NH₃⁹⁺ as an even chain, lowest π state: a two-sided bound from Temple's inequality, with the next level bounded by Sturmians

An electron moves around these fixed nuclei, with positions (x, y, z) in bohr:
  1: charge 7 at (0, 0, −0.02)
  2: charge 1 at (0, 0, 0.98)
  3: charge 1 at (0, 0, 1.98)
  4: charge 1 at (0, 0, 2.98)
E is the lowest level that is odd in x. In atomic units, without the constant repulsion between the nuclei, H = −∇²/2 + V, where V is the sum over the nuclei of −(charge)/(distance from the nucleus). The lowest such state is χ = x times a positive function, as it has no nodes beyond those that its symmetry forces. Since ∇²χ = 0, ∇²(χf) = χΔf, where Δf = ∇²f + 2∇χ·∇f/χ.
A variational calculation with many Gaussians gives E ≈ −7.853 (computed). It guides the search, but the proof does not rely on it. The task is to bound E from both sides, without a basis set. Proved bounds are rounded outwards at each step, and the window comes from the printed bounds.

Let E₁ be the next level among states that are odd in x and even in y, as the lowest one is. On these states (H − E)(H − E₁) ≥ 0, as no level lies between. For a trial state with mean ⟨H⟩ < E₁ and variance σ² = ⟨H²⟩ − ⟨H⟩², that gives
  ⟨H⟩ − σ²/(E₁ − ⟨H⟩) ≤ E ≤ ⟨H⟩ (Temple's inequality).
E₁ may be replaced by a proved lower bound that is still above ⟨H⟩, but not by a variational estimate, which is too high. So first bound E₁ from below.

Let T = (k² − ∇²)/2. By the Birman–Schwinger principle, H has as many levels below −k²/2 as −kT⁻¹V has eigenvalues above k. For one nucleus of charge Z, that operator's eigenvalues are Z/n, and its eigenfunctions are the Sturmians of shell n, which are hydrogen-like orbitals that all have the exponent k. Keep the shells n ≤ N on each nucleus, and raise its other eigenvalues to Z/(N + 1). In the inner product ⟨f|T|g⟩, that gives
  −kT⁻¹V ≤ C + F,
where the number C is the sum of Z/(N + 1) over the nuclei, and F is the sum of Z(1/n − 1/(N + 1)) times the projection on each shell that is kept. F has finite rank, so its eigenvalues are those of a small matrix of the Sturmians' overlaps. These are polynomials times exponentials, such as (1 + kR) exp(−kR) for two 1s Sturmians a distance R apart. If C plus F's second largest eigenvalue on these states is at most k, then E₁ ≥ −k²/2. Here are the smallest such k, rounded up, as shells are added:
  N | size of the matrix | C | k | F's two largest eigenvalues | −k²/2, rounded down
  2 | 4 | 3.333 | 3.56 | 1.179, 0.224 | −6.4
  3 | 12 | 2.500 | 3.23 | 1.807, 0.720 | −5.3
At k = 3.23, the condition was verified in interval arithmetic, which proves E₁ ≥ −5.3.

Terms that are alike share a coefficient, and are written as sums:
  Σ is over all the nuclei
  Σ_A is over nucleus 1
  Σ_B is over nucleus 2
  Σ_C is over nucleus 3
  Σ_D is over nucleus 4
  Σ_K is over the pair (1, 2), 1.0 apart
  Σ_L is over the pair (2, 3), 1.0 apart
Inside a sum, a is the electron's distance from the first nucleus and b from the second. So |∇a| = 1 and Δa = 4/a, and c = ∇a·∇b is the cosine of the angle between the directions to the two nuclei. Also r² = x² + y² + z².

Now take ψ = χP, with P a combination of Slater-like functions, so that Hψ = χ(VP − ΔP/2). The variance is the mean square of Hψ/ψ − ⟨H⟩, the deviation of the local energy. The tables of regions show where that is large, but do not steer the search. Each round scans a fixed list of functions, with exponents and constants sized from the variational calculation, skipping any that are nearly combinations of those in use. Of the candidates that do not raise ⟨H⟩ too far, it keeps the one that gives the least σ². The others shown are sampled afterwards, favouring a low σ² or ⟨H⟩ but leaving out near-ties with the one kept. These rounds are only computed, and the last state is then treated rigorously.

Using the computed E, draw an exponent at random near 0.9√(−2E), and round it. Start with equal orbitals on all the nuclei, P = Σ(exp(−3.7a)).
Then ⟨H⟩ ≈ −3.57 and σ² ≈ 32. As ⟨H⟩ is above −5.3, this gives no lower bound yet.

Round 1. The variance comes from these regions:
  region | probability | share of σ² | mean deviation there
  within 0.3 of nucleus 1 | 1% | 1% | −4.7
  within 0.3 of nucleus 2 | 2% | 14% | 15
  within 0.3 of nucleus 3 | 2% | 19% | 18
  within 0.3 of nucleus 4 | 1% | 22% | 21
  in between | 80% | 39% | −0.3
  over 1 from every nucleus | 14% | 5% | −3.2
Some of the candidates have these Laplacians:
  f = Σ_A(exp(−3.7a)/(2 + a)), Δf = Σ_A((−14.8/(a(2 + a)) + 13.69/(2 + a) − 4/(a(2 + a)²) + 7.4/(2 + a)² + 2/(2 + a)³) exp(−3.7a)).
  f = Σ_B(a exp(−10a)), Δf = Σ_B((4/a − 60 + 100a) exp(−10a)).
  f = Σ_B(exp(−6a)), Δf = Σ_B((36 − 24/a) exp(−6a)).
  f = Σ_L(b exp(−3.7a)), Δf = Σ_L((4/b − 14.8b/a + 13.69b − 7.4c) exp(−3.7a)).
  f = Σ_K(exp(−3.7a)/(2 + b)), Δf = Σ_K((−14.8/(a(2 + b)) + 13.69/(2 + b) − 4/(b(2 + b)²) + 7.4c/(2 + b)² + 2/(2 + b)³) exp(−3.7a)).
With the coefficients that minimize σ² for each of the 90 candidates, the results include:
  function | its coefficient | ⟨H⟩ | σ²
  Σ_A(exp(−3.7a)/(2 + a)) | 200 | −7.692 | 2.14
  Σ_B(a exp(−10a)) | −7.1 | −3.688 | 29.9
  Σ_B(exp(−6a)) | −0.74 | −3.649 | 28.7
  Σ_L(b exp(−3.7a)) | 2.7 | −4.388 | 28.2
  Σ_K(exp(−3.7a)/(2 + b)) | 700 | −7.808 | 0.419
Keep Σ_K(exp(−3.7a)/(2 + b)). Rounded, P = Σ(exp(−3.7a)) + 700 Σ_K(exp(−3.7a)/(2 + b)).
Then ⟨H⟩ ≈ −7.81 and σ² ≈ 0.42. Temple's correction is about 0.42/2.5 ≈ 0.17.

Round 2. The variance comes from these regions:
  region | probability | share of σ² | mean deviation there
  within 0.3 of nucleus 1 | 8% | 48% | 1.3
  over 1 from every nucleus | 10% | 9% | −0.6
  elsewhere | 82% | 43% | −0.06
Some of the candidates have these Laplacians:
  f = Σ_B(a exp(−3.7a)), Δf = Σ_B((4/a − 22.2 + 13.69a) exp(−3.7a)).
  f = Σ_L(exp(−3.7a)/(2 + b)), Δf = Σ_L((−14.8/(a(2 + b)) + 13.69/(2 + b) − 4/(b(2 + b)²) + 7.4c/(2 + b)² + 2/(2 + b)³) exp(−3.7a)).
  f = Σ_C(a² exp(−6a)), Δf = Σ_C((10 − 48a + 36a²) exp(−6a)).
  f = Σ_D(exp(−10a)), Δf = Σ_D((100 − 40/a) exp(−10a)).
  f = exp(−3.7√(1 + r²)), Δf = (13.69r²/(1 + r²) + 3.7r²/((1 + r²)√(1 + r²)) − 18.5/√(1 + r²)) exp(−3.7√(1 + r²)).
  f = Σ_A(a² exp(−6a)), Δf = Σ_A((10 − 48a + 36a²) exp(−6a)).
With the coefficients that minimize σ² for each of the 89 candidates, the results include:
  function | its coefficient | ⟨H⟩ | σ²
  Σ_B(a exp(−3.7a)) | 74 | −7.8199 | 0.342
  Σ_L(exp(−3.7a)/(2 + b)) | 15 | −7.8095 | 0.413
  Σ_C(a² exp(−6a)) | no gain (meaning under about 1%)
  Σ_D(exp(−10a)) | no gain
  exp(−3.7√(1 + r²)) | 480 | −7.8469 | 0.0726
  Σ_A(a² exp(−6a)) | 330 | −7.8280 | 0.177
Keep exp(−3.7√(1 + r²)). Rounded, P = Σ(exp(−3.7a)) + 1000 Σ_K(exp(−3.7a)/(2 + b)) + 500 exp(−3.7√(1 + r²)).
Then ⟨H⟩ ≈ −7.847 and σ² ≈ 0.073. Temple's correction is about 0.073/2.5 ≈ 0.029.

Round 3. The variance comes from these regions:
  region | probability | share of σ² | mean deviation there
  within 0.3 of nucleus 1 | 6% | 22% | 0.07
  within 0.3 of nucleus 4 | under 0.5% | 1% | 24
  over 1 from every nucleus | 14% | 12% | 0.16
  elsewhere | 80% | 65% | −0.03
Some of the candidates have these Laplacians:
  f = z exp(−3.7√(0.3 + r²))/(0.3 + r²), Δf = (−25.9z/((0.3 + r²)√(0.3 + r²)) − 14z/(0.3 + r²)² + 13.69r²z/(0.3 + r²)² + 18.5r²z/((0.3 + r²)²√(0.3 + r²)) + 8r²z/(0.3 + r²)³) exp(−3.7√(0.3 + r²)).
  f = Σ_K(b² exp(−3.7a)), Δf = Σ_K((10 − 14.8b²/a + 13.69b² − 14.8bc) exp(−3.7a)).
  f = Σ_C(exp(−10a)), Δf = Σ_C((100 − 40/a) exp(−10a)).
  f = Σ_K((a + b)² exp(−1.85a − 1.85b)), Δf = Σ_K((8(a + b)/a − 7.4(a + b)²/a + 8(a + b)/b − 7.4(a + b)²/b + 4(1 + c) − 14.8(1 + c)(a + b) + 6.845(1 + c)(a + b)²) exp(−1.85a − 1.85b)).
  f = Σ_A(exp(−3.7a)/(0.5 + a)), Δf = Σ_A((−14.8/(a(0.5 + a)) + 13.69/(0.5 + a) − 4/(a(0.5 + a)²) + 7.4/(0.5 + a)² + 2/(0.5 + a)³) exp(−3.7a)).
With the coefficients that minimize σ² for each of the 88 candidates, the results include:
  function | its coefficient | ⟨H⟩ | σ²
  z exp(−3.7√(0.3 + r²))/(0.3 + r²) | −63 | −7.8463 | 0.0450
  Σ_K(b² exp(−3.7a)) | 8.6 | −7.8453 | 0.0658
  Σ_C(exp(−10a)) | no gain
  Σ_K((a + b)² exp(−1.85a − 1.85b)) | 6.7 | −7.8474 | 0.0671
  Σ_B(a exp(−3.7a)) | 26 | −7.8485 | 0.0615
  Σ_A(exp(−3.7a)/(0.5 + a)) | no gain
Keep z exp(−3.7√(0.3 + r²))/(0.3 + r²). Rounded, P = Σ(exp(−3.7a)) + 1200 Σ_K(exp(−3.7a)/(2 + b)) + 600 exp(−3.7√(1 + r²)) − 60z exp(−3.7√(0.3 + r²))/(0.3 + r²).
Then ⟨H⟩ ≈ −7.846 and σ² ≈ 0.045. Temple's correction is about 0.045/2.5 ≈ 0.018.

Round 4. The variance comes from these regions:
  region | probability | share of σ² | mean deviation there
  within 0.3 of nucleus 1 | 7% | 22% | 0.07
  within 0.3 of nucleus 4 | under 0.5% | 1% | 24
  over 1 from every nucleus | 14% | 23% | 0.17
  elsewhere | 79% | 54% | −0.04
Some of the candidates have these Laplacians:
  f = Σ_L((a + b)² exp(−1.85a − 1.85b)), Δf = Σ_L((8(a + b)/a − 7.4(a + b)²/a + 8(a + b)/b − 7.4(a + b)²/b + 4(1 + c) − 14.8(1 + c)(a + b) + 6.845(1 + c)(a + b)²) exp(−1.85a − 1.85b)).
  f = Σ_K((a − b)² exp(−1.85a − 1.85b)), Δf = Σ_K((8(a − b)/a − 7.4(a − b)²/a − 8(a − b)/b − 7.4(a − b)²/b + 4(1 − c) + 6.845(1 + c)(a − b)²) exp(−1.85a − 1.85b)).
  f = Σ_D(a³ exp(−3.7a)), Δf = Σ_D((18a − 37a² + 13.69a³) exp(−3.7a)).
  f = Σ_K(ab exp(−3a − 3b)), Δf = Σ_K((4a/b + 4b/a − 6a(3 + c) − 6b(3 + c) + 2c + 18ab(1 + c)) exp(−3a − 3b)).
  f = Σ_A(a² exp(−3.7a)), Δf = Σ_A((10 − 29.6a + 13.69a²) exp(−3.7a)).
  f = z exp(−6√(1 + r²)), Δf = (36r²z/(1 + r²) + 6r²z/((1 + r²)√(1 + r²)) − 42z/√(1 + r²)) exp(−6√(1 + r²)).
With the coefficients that minimize σ² for each of the 87 candidates, the results include:
  function | its coefficient | ⟨H⟩ | σ²
  Σ_L((a + b)² exp(−1.85a − 1.85b)) | 3.7 | −7.8472 | 0.0427
  Σ_K((a − b)² exp(−1.85a − 1.85b)) | 18 | −7.8465 | 0.0440
  Σ_D(a³ exp(−3.7a)) | no gain
  Σ_K(b² exp(−3.7a)) | −32 | −7.8504 | 0.0305
  Σ_K(ab exp(−3a − 3b)) | 440 | −7.8502 | 0.0269
  Σ_A(a² exp(−3.7a)) | −32 | −7.8468 | 0.0389
  z exp(−6√(1 + r²)) | 8600 | −7.8498 | 0.0262
Keep z exp(−6√(1 + r²)). Rounded, P = Σ(exp(−3.7a)) + 1300 Σ_K(exp(−3.7a)/(2 + b)) + 660 exp(−3.7√(1 + r²)) − 140z exp(−3.7√(0.3 + r²))/(0.3 + r²) + 9000z exp(−6√(1 + r²)).
Then ⟨H⟩ ≈ −7.850 and σ² ≈ 0.027. Temple's correction is about 0.027/2.6 ≈ 0.010.

Round 5. The variance comes from these regions:
  region | probability | share of σ² | mean deviation there
  within 0.3 of nucleus 1 | 6% | 18% | 0.08
  within 0.3 of nucleus 2 | under 0.5% | 1% | −0.2
  within 0.3 of nucleus 4 | under 0.5% | 1% | 24
  over 1 from every nucleus | 14% | 29% | 0.15
  elsewhere | 80% | 51% | −0.03
Some of the candidates have these Laplacians:
  f = Σ_K((a² − b²) exp(−6a)), Δf = Σ_K((−48a + 24b²/a + 36a² − 36b² + 24bc) exp(−6a)).
  f = Σ_A(a exp(−6a)), Δf = Σ_A((4/a − 36 + 36a) exp(−6a)).
  f = Σ_K((b² − a²) exp(−10b)), Δf = Σ_K((40a²/b − 80b − 100a² + 40ac + 100b²) exp(−10b)).
With the coefficients that minimize σ² for each of the 86 candidates, the results include:
  function | its coefficient | ⟨H⟩ | σ²
  Σ_K((a² − b²) exp(−6a)) | 11 | −7.8501 | 0.0245
  Σ_B(a exp(−3.7a)) | 28 | −7.8512 | 0.0202
  Σ_A(a exp(−6a)) | 52 | −7.8501 | 0.0214
  Σ_K((b² − a²) exp(−10b)) | no gain
Keep Σ_B(a exp(−3.7a)). Rounded, P = Σ(exp(−3.7a)) + 2400 Σ_K(exp(−3.7a)/(2 + b)) + 1100 exp(−3.7√(1 + r²)) − 240z exp(−3.7√(0.3 + r²))/(0.3 + r²) + 14000z exp(−6√(1 + r²)) + 30 Σ_B(a exp(−3.7a)).
Then ⟨H⟩ ≈ −7.8514 and σ² ≈ 0.020. Temple's correction is about 0.020/2.6 ≈ 0.0077.

Round 6. The variance comes from these regions:
  region | probability | share of σ² | mean deviation there
  within 0.3 of nucleus 1 | 6% | 34% | 0.15
  within 0.3 of nucleus 2 | under 0.5% | 6% | −0.5
  over 1 from every nucleus | 14% | 23% | 0.13
  elsewhere | 80% | 37% | −0.03
Some of the candidates have these Laplacians:
  f = Σ_A(exp(−6a)), Δf = Σ_A((36 − 24/a) exp(−6a)).
  f = exp(−6√(1 + r²)), Δf = (36r²/(1 + r²) + 6r²/((1 + r²)√(1 + r²)) − 30/√(1 + r²)) exp(−6√(1 + r²)).
  f = Σ_C(a² exp(−10a)), Δf = Σ_C((10 − 80a + 100a²) exp(−10a)).
With the coefficients that minimize σ² for each of the 85 candidates, the results include:
  function | its coefficient | ⟨H⟩ | σ²
  Σ_C(exp(−10a)) | no gain
  Σ_K(b² exp(−3.7a)) | −35 | −7.8522 | 0.0162
  Σ_A(exp(−6a)) | −43 | −7.8519 | 0.0143
  exp(−6√(1 + r²)) | 5100 | −7.8522 | 0.0121
  Σ_C(a² exp(−10a)) | no gain
Keep exp(−6√(1 + r²)). Rounded, P = Σ(exp(−3.7a)) + 2400 Σ_K(exp(−3.7a)/(2 + b)) + 900 exp(−3.7√(1 + r²)) − 240z exp(−3.7√(0.3 + r²))/(0.3 + r²) + 14000z exp(−6√(1 + r²)) + 35 Σ_B(a exp(−3.7a)) + 5000 exp(−6√(1 + r²)).
Then ⟨H⟩ ≈ −7.8522 and σ² ≈ 0.012. Temple's correction is about 0.012/2.6 ≈ 0.0046.

Round 7. The variance comes from these regions:
  region | probability | share of σ² | mean deviation there
  within 0.3 of nucleus 1 | 7% | 26% | 0.01
  within 0.3 of nucleus 2 | under 0.5% | 11% | −0.5
  within 0.3 of nucleus 4 | under 0.5% | 1% | 21
  over 1 from every nucleus | 13% | 12% | −0.01
  elsewhere | 80% | 50% | within ±0.005
Some of the candidates have these Laplacians:
  f = Σ_K(exp(−3.7a − 1.85b)), Δf = Σ_K((−14.8/a − 7.4/b + 3.4225(5 + 4c)) exp(−3.7a − 1.85b)).
  f = Σ_L(exp(−0.74a − 2.96b)), Δf = Σ_L((−2.96/a − 11.84/b + 0.5476(17 + 8c)) exp(−0.74a − 2.96b)).
With the coefficients that minimize σ² for each of the 84 candidates, the results include:
  function | its coefficient | ⟨H⟩ | σ²
  Σ_A(a exp(−6a)) | 39 | −7.8522 | 0.0116
  Σ_K((b² − a²) exp(−10b)) | −130 | −7.8523 | 0.0103
  Σ_K(exp(−3.7a − 1.85b)) | −110 | −7.8523 | 0.00841
  Σ_L(exp(−0.74a − 2.96b)) | no gain
Keep Σ_K(exp(−3.7a − 1.85b)). Rounded, P = Σ(exp(−3.7a)) + 1600 Σ_K(exp(−3.7a)/(2 + b)) + 560 exp(−3.7√(1 + r²)) − 120z exp(−3.7√(0.3 + r²))/(0.3 + r²) + 8000z exp(−6√(1 + r²)) + 20 Σ_B(a exp(−3.7a)) + 3400 exp(−6√(1 + r²)) − 100 Σ_K(exp(−3.7a − 1.85b)).
Then ⟨H⟩ ≈ −7.8522 and σ² ≈ 0.0086. Temple's correction is about 0.0086/2.6 ≈ 0.0033.
In one more round, the best candidate needs very large coefficients, so stop here.

For the last state kept, integration with interval arithmetic on boxes, with separate bounds at the nuclei and far away, gives −7.85239 ≤ ⟨H⟩ ≤ −7.85206 and σ² ≤ 0.00866. Temple's correction is at most 0.00866/2.55 ≤ 0.00340, which proves −7.85579 ≤ E ≤ −7.85206, a window of 0.0037.